Random springs in a harmonic maple-leaf lattice: the zero-point energy

Atoms of mass 1 on the infinite maple-leaf lattice (the 3.3.3.3.6 tiling, whose bonds form disjoint hexagons, disjoint triangles and dimers) have one displacement x each. A site has 2 hexagon bonds, 2 triangle bonds and 1 dimer bond. A bond costs ½K(x_i − x_j)², with K = 4 (hexagon), 4 (triangle) and 1 (dimer). Independently, with probability 1/4, each triangle bond has its stiffness multiplied by 1/9.
Bound the quantum ground-state energy per atom, e, with ħ = 1.

Bounds and ranges, including those in percent, are rounded outwards (lower ends down, upper ends up). Gaps and other percentages come from the printed bounds.

Let ξ = 1 or 1/9 be the factor on a triangle bond's stiffness, so that ξ_k = ⟨ξᵏ⟩ = 7/9, 61/81, 547/729, 4921/6561. With D the force-constant matrix in mass-weighted coordinates, e = ½ tr √D per atom. This is 1.97536 to 1.97543 if every ξ = 1, and 1.48114 to 1.48119 if every ξ = 1/9. It is jointly concave in the ξ's and, as a trace norm, jointly convex in their square roots. By Jensen's inequality, the uniform crystal with ξ = 7/9 gives e ≤ 1.8709, and that with ξ = 25/36 = ⟨√ξ⟩² gives e ≥ 1.8292. Raising one ξ lowers D^(−1/2), and with it the slope of e in any other, so e is also concave in the probability. Two pure domains thus give e ≥ 3/4 × 1.97536 + 1/4 × 1.48114 ≥ 1.8518.

At most μ₀ = 1 mode per atom can have ω > 0. The moments μ_k = tr Dᵏ per atom are sums over closed walks on the springs. Staying on one has the weight K(1/m_i + 1/m_j), and stepping to another at the same atom ±K/m. Using one triangle bond j times brings a factor ξ_j:
μ₁ = 9 + 8ξ₁ = 137/9
μ₂ = 114 + 144ξ₁ + 64ξ₂ + 32ξ₁² = 2642/9
μ₃ = 1620 + 2640ξ₁ + 1728ξ₂ + 864ξ₁² + 512ξ₃ + 768ξ₁ξ₂ − 128ξ₁³ = 1523884/243
μ₄ = 24264 + 48384ξ₁ + 38528ξ₂ + 23488ξ₁² + 18432ξ₃ + 27648ξ₁ξ₂ − 4608ξ₁³ + 4096ξ₄ + 8192ξ₁ξ₃ + 4608ξ₂² − 3072ξ₁²ξ₂ ≈ 142043.2

Now 2e sums ω over the modes, and μ_k sums ω²ᵏ. By Hölder's inequality, e ≤ ½√(μ₀μ₁) ≤ 1.9508 and e ≥ ½√(μ₁³/μ₂) ≥ 1.7331. Polynomials that are nonnegative for ω ≥ 0 and have no odd power beyond ω, summed over the modes, do better:
(ω − 3)²(ω − 5)²(ω² + 16ω + 79) = ω⁶ − 83ω⁴ + 3811ω² − 15360ω + 17775 ≥ 0, so 30720e ≤ 17775μ₀ + 3811μ₁ − 83μ₂ + μ₃, or e ≤ 1.8781.
ω(ω − 3)²(ω − 5)²(79ω³ + 1264ω² + 7201ω + 15360) = 79ω⁸ − 5597ω⁶ + 145549ω⁴ − 2066175ω² + 3456000ω ≥ 0, so 6912000e ≥ 2066175μ₁ − 145549μ₂ + 5597μ₃ − 79μ₄, or e ≥ 1.8233.

Such polynomials with n double roots need the moments up to μ_2n, and the best roots are Gauss nodes. The moments are exact, from an expansion in the fluctuations of ξ with the listed number of terms.
n | μ_2n/μ_(2n−1) | terms | e ≥ | e ≤ | gap/upper bound | seconds from n − 1 to n
2 | 22.7 | 46 | 1.827 | 1.876 | 2.6% | 0.002
3 | 24.2 | 204 | 1.8475 | 1.8653 | 0.95% | 0.003
4 | 25.0 | 821 | 1.8540 | 1.8627 | 0.47% | 0.005
5 | 25.5 | 3191 | 1.8568 | 1.8616 | 0.26% | 0.02
6 | 25.9 | 12115 | 1.85816 | 1.86108 | 0.16% | 0.06
8 | 26.4 | 168511 | 1.85936 | 1.86069 | 0.071% | 1
10 | 26.7 | 2268424 | 1.85982 | 1.86054 | 0.039% | 21
In all, 1.85982 ≤ e ≤ 1.86054.

The random mixture lies 0.42% to 0.48% above two pure domains. At other probabilities, with n = 9:
probability | μ₁ | μ₂ | e ≥ | e ≤ | excess over domains
0.1 | 733/45 | 329.44 | 1.92935 | 1.93027 | 0.17% to 0.23%
0.5 | 121/9 | 19138/81 | 1.73895 | 1.74002 | 0.61% to 0.69%
0.75 | 35/3 | 4918/27 | 1.61255 | 1.61373 | 0.48% to 0.57%
0.9 | 10.6 | 34018/225 | 1.53389 | 1.53511 | 0.21% to 0.30%